Testing the harmonic approximation for a well with an algebraic tail in two dimensions

(a) A particle in two dimensions has H = −∇² + V with V = −8/(1 + r²) − 10/(1 + r²)² (ħ²/2m = 1). E₀ is its lowest energy with angular momentum ℓ = 1. Let C be the estimate of E₀ from the harmonic approximation at the minimum of V. Prove or refute the claim E₀ ≥ C.
(b) As in (a), with V = −20/(1 + r²) − 10/(1 + r²)².
(c) As in (a), with V = −60/(1 + r²) − 10/(1 + r²)².

Bounds are rounded outwards (lower ones down, upper ones up), and in the proof C is rounded towards E₀. Gaps and percentages come from the rounded numbers as printed.

(a) Writing ψ = re^(iθ)f(r) makes f a radial function in 4 dimensions, with ∇²f = f″ + 3f′/r and weight r³. Put y = 1/(1 + r²) ∈ (0, 1], so that y′ = −2ry², r² = 1/y − 1 and V = −8y − 10y².

V is least at r = 0, where V ≈ −18 + 28r², a 4-dimensional oscillator. So C = −18 + 4√28 = 8√7 − 18 > 3.166.

The state f = y^a has ⟨yⁿ⁺¹⟩/⟨yⁿ⟩ = (2a + n − 2)/(2a + n), and kinetic energy 8a(a − 1)/(2a + 1). So ⟨H⟩ = 8a(a − 1)/(2a + 1) − 8(a − 1)/a − 10(a − 1)(2a − 1)/(a(2a + 1)), which has a minimum near a = 2.24, and a = 2 gives E₀ ≤ 16/5 − 4 − 3 = −19/5 = −3.8. That is less than C, so the claim is false.

A valid lower bound. For real W(r), integrating ‖f′ + Wf‖² by parts gives H = A†A + U, with A = d/dr + W and U = V + div W − W², where div W = W′ + 3W/r. As A†A ≥ 0, E₀ ≥ inf U, and a number lies under U if the difference can be written with no negative term. With W = r(ay + by² + ky³), U = (−a² + 2a − 8)y + (a² − 2ab + 2a − 10)y² + (2ab − 2ak − b² + 4b − 2k)y³ + (2ak + b² − 2bk + 6k)y⁴ + (2bk − k²)y⁵ + k²y⁶, and inf U is largest near a = 6.02, b = −4.79 and k = 2.41. For W = r(6y − 19y²/4 + 19y³/8),
  div W = 12y + 12y² − 95y³/4 + 57y⁴/4 and W² = 36y − 93y² + 1729y³/16 − 589y⁴/8 + 1805y⁵/64 − 361y⁶/64
  U = −32y + 95y² − 2109y³/16 + 703y⁴/8 − 1805y⁵/64 + 361y⁶/64
  U + 203/50 = (y − 2/5)²[(y − 4/5)²[(361/64)(y − 13/10)² + 892601/147200] + (116603/4600)(y − 1398/1805)²] + (1053/23750)(y − 37/45)² ≥ 0
so E₀ ≥ −203/50 = −4.06.

So −4.060 ≤ E₀ ≤ −3.800, a gap of 6.5% of the binding energy. Numerically (uncertified) E₀ ≈ −3.9817. On the same scale the lower bound misses it by 2.0%, and the upper by 4.6%. C ≈ 3.1660 lies above the numerical E₀ by 180% of that scale.

(b) Put y = 1/(1 + r²) ∈ (0, 1], so that y′ = −2ry², r² = 1/y − 1 and V = −20y − 10y².

V is least at r = 0, where V ≈ −30 + 40r², a 4-dimensional oscillator. So C = −30 + 4√40 = 8√10 − 30 > −4.71.

The state f = y^a has ⟨yⁿ⁺¹⟩/⟨yⁿ⟩ = (2a + n − 2)/(2a + n), and kinetic energy 8a(a − 1)/(2a + 1). So ⟨H⟩ = 8a(a − 1)/(2a + 1) − 20(a − 1)/a − 10(a − 1)(2a − 1)/(a(2a + 1)), which has a minimum near a = 2.92, and a = 3 gives E₀ ≤ 48/7 − 40/3 − 100/21 = −236/21 < −11.23. That is less than C, so the claim is false.

A valid lower bound. With W = r(ay + by²), U = (−a² + 2a − 20)y + (a² − 2ab + 2a − 10)y² + (2ab − b² + 4b)y³ + b²y⁴, and inf U is largest near a = 6.77 and b = −2.18. For W = r(20y/3 − 2y²),
  div W = 40y/3 + 40y²/3 − 8y³ and W² = 400y/9 − 640y²/9 + 92y³/3 − 4y⁴
  U = −460y/9 + 670y²/9 − 116y³/3 + 4y⁴
  U + 47/4 = 47/4 − 460y/9 + 670y²/9 − 116y³/3 + 4y⁴ = (y − 3/5)²[(1 − y)(448/15 − 4y) + 562/225] + (247/2500 − 92y/1125) ≥ 0
so E₀ ≥ −47/4 = −11.75.

So −11.75 ≤ E₀ ≤ −11.23, a gap of 4.6% of the binding energy. Numerically (uncertified) E₀ ≈ −11.357. On the same scale the lower bound misses it by 3.5%, and the upper by 1.1%. C ≈ −4.702 lies above the numerical E₀ by 59% of that scale.

(c) Put y = 1/(1 + r²) ∈ (0, 1], so that y′ = −2ry², r² = 1/y − 1 and V = −60y − 10y².

V is least at r = 0, where V ≈ −70 + 80r², a 4-dimensional oscillator. So C = −70 + 4√80 = 16√5 − 70 > −34.23.

The state f = y^a has ⟨yⁿ⁺¹⟩/⟨yⁿ⟩ = (2a + n − 2)/(2a + n), and kinetic energy 8a(a − 1)/(2a + 1). So ⟨H⟩ = 8a(a − 1)/(2a + 1) − 60(a − 1)/a − 10(a − 1)(2a − 1)/(a(2a + 1)), which has a minimum near a = 4.38, and a = 4 gives E₀ ≤ 32/3 − 45 − 35/6 = −241/6 < −40.16. That is less than C, so the claim is false.

A valid lower bound. With W = r(ay + by²), U = (−a² + 2a − 60)y + (a² − 2ab + 2a − 10)y² + (2ab − b² + 4b)y³ + b²y⁴, and inf U is largest near a = 11.2 and b = −3.84. For W = r(89y/8 − 15y²/4),
  div W = 89y/4 + 89y²/4 − 15y³ and W² = 7921y/64 − 13261y²/64 + 195y³/2 − 225y⁴/16
  U = −10337y/64 + 14045y²/64 − 225y³/2 + 225y⁴/16
  U + 163/4 = (y − 7/10)²[(1 − y)(315/4 − 225y/16) + 151/256] + (841/256)(y − 219/290)² ≥ 0
so E₀ ≥ −163/4 = −40.75.

So −40.75 ≤ E₀ ≤ −40.16, a gap of 2.0% of the height above the bottom of the well (29.6). Numerically (uncertified) E₀ ≈ −40.410. On the same scale the lower bound misses it by 1.1%, and the upper by 0.84%. C ≈ −34.223 lies above the numerical E₀ by 21% of that scale.